Is there a gap in a chain of 3 species with biased exchange?

Each site of an infinite chain has the states |0⟩, |1⟩, |2⟩, and H = Σhᵢ, where hᵢ acts on 2 consecutive sites as P₁ + P₂ + P₃ + P₄, with orthogonal projectors on
P₁: |01⟩ − 2|10⟩
P₂: 2|02⟩ − 3|20⟩
P₃: |12⟩ − 4|21⟩
P₄: the span of |11⟩, |22⟩
Bound Δ, the infimum of the positive spectrum over all finite defects and domain walls between zero-energy states.

All bounds are rounded outwards (lower ones down, upper ones up). The factor after “at least” comes from the printed bounds, and is rounded down.

The moves conserve the counts N(1) and N(2). Up to period 3, the repeating pattern on which no term acts is 0.

Upper bounds. H maps a finite defect in such patterns only to other shapes and positions of it, and any positive level among these is at least Δ (z is the Bloch phase per step, tried at ±1). A search of hundreds of defects for low levels gave these examples:
- …000 1 000… only hops, in steps of 1. On it 5H = 5 − 2z − 2z⁻¹. At z = 1 this is 1/5.
- …000 2 000… only hops, in steps of 1. On it 13H = 13 − 6z − 6z⁻¹. At z = 1 this is 1/13.

On 3 sites, h₁+h₂ splits the strings on which it acts into connected classes:
001 010 100: [[1,−2,0], [−2,5,−2], [0,−2,4]]/5, eigenvalues 0, 3/5, 7/5
002 020 200: [[4,−6,0], [−6,13,−6], [0,−6,9]]/13, eigenvalues 0, 7/13, 19/13
011 101 110: [[6,−2,0], [−2,5,−2], [0,−2,9]]/5, eigenvalues 3/5, 7/5, 2
012 021 102 120 201 210: [[286,−260,−442,0,0,0], [−260,1380,0,0,−510,0], [−442,0,1224,−510,0,0], [0,0,−510,830,0,−260], [0,−510,0,0,986,−442], [0,0,0,−260,−442,1924]]/1105, characteristic polynomial x(x − 2)(221x² − 442x + 168)², eigenvalues 0, 0.510 (×2), 1.49 (×2), 2
022 202 220: [[17,−6,0], [−6,13,−6], [0,−6,22]]/13, eigenvalues 7/13, 19/13, 2
111 (and 1 more with this spectrum): 2
112 121 211 (and 1 more with this spectrum): [[18,−4,0], [−4,17,−4], [0,−4,33]]/17, eigenvalues 13/17, 21/17, 2

Lower bounds. Let εₘ be the least nonzero level of m consecutive terms with open ends. Terms more than 1 apart commute, so their products are ≥ 0, and ‖h‖ ≤ 1. Squaring the block and adding its translates, as Knabe did, then gives Δ ≥ (mεₘ − 1)/(m − 1). Gosset and Mozgunov's weights j(m + 1 − j) on the terms give (28/27)(ε₆ − 3/28) at m = 6. A semidefinite program also finds a γ for which H² − γH splits into positive m-term pieces and positive distant products, so Δ ≥ γ.
m | largest matrix | εₘ ≥ | in the class of | Knabe | Gosset–Mozgunov | unknowns in the program | γ | seconds
2 | 6 | 0.5102 | 012 | 0.0204 | 0.0204 | 5 | 0.0769230 | 0.02
3 | 12 | 0.3232 | 0012 | none | 0.0322 | – | not run | <0.01
4 | 30 | 0.2352 | 00012 | none | 0.0419 | – | not run | 0.01
5 | 90 | 0.1874 | 000012 | none | 0.0487 | – | not run | 0.03
6 | 210 | 0.1586 | 0000012 | none | 0.0533 | – | not run | 0.1

A short certificate, checked exactly, is M = {h₁,h₂} + ΣᵢΣ_P aᵢ(P) Pᵢ ≥ 0, where h = ΣP:
projector | a₁, a₂ | 1 − Σa
P₁ | 2/3, 10/39 | 1/13
P₂ | 6/13, 6/13 | 1/13
P₃, P₄ | 1/3, 23/39 | 1/13
The anticommutators have total weight 1 at distance 1, as in H², and farther terms commute and have products ≥ 0. So the translates of M add up to at most H² − (1/13)H, and Δ ≥ 1/13. On each class of connected states on which a term acts, M is
001 010 100: [[50,−178,156], [−178,642,−572], [156,−572,520]]/975, characteristic polynomial x(24375x² − 30300x + 224), eigenvalues 0, 0.00744, 1.24
002 020 200: [[24,−60,36], [−60,150,−90], [36,−90,54]]/169, eigenvalues 0 (×2), 228/169
011 101 110: [[1095,−728,156], [−728,882,−802], [156,−802,2085]]/975, eigenvalues 0.108, 1.35, 2.71
012 021 102 120 201 210: eigenvalues 0, 0.00134, 0.0265, 1.46, 1.55, …
022 202 220: [[683,−414,108], [−414,450,−504], [108,−504,1033]]/507, eigenvalues 0.0130, 1.39, 2.87
111 (and 1 more with this spectrum): 38/13
112 121 211 (and 1 more with this spectrum): [[5474,−4372,624], [−4372,7725,−6032], [624,−6032,31399]]/11271, eigenvalues 0.151, 0.883, 38/13

The certificate meets the last defect's level, so Δ = 1/13 exactly. The level ε₆ exceeds Δ by a factor of at least 2.0.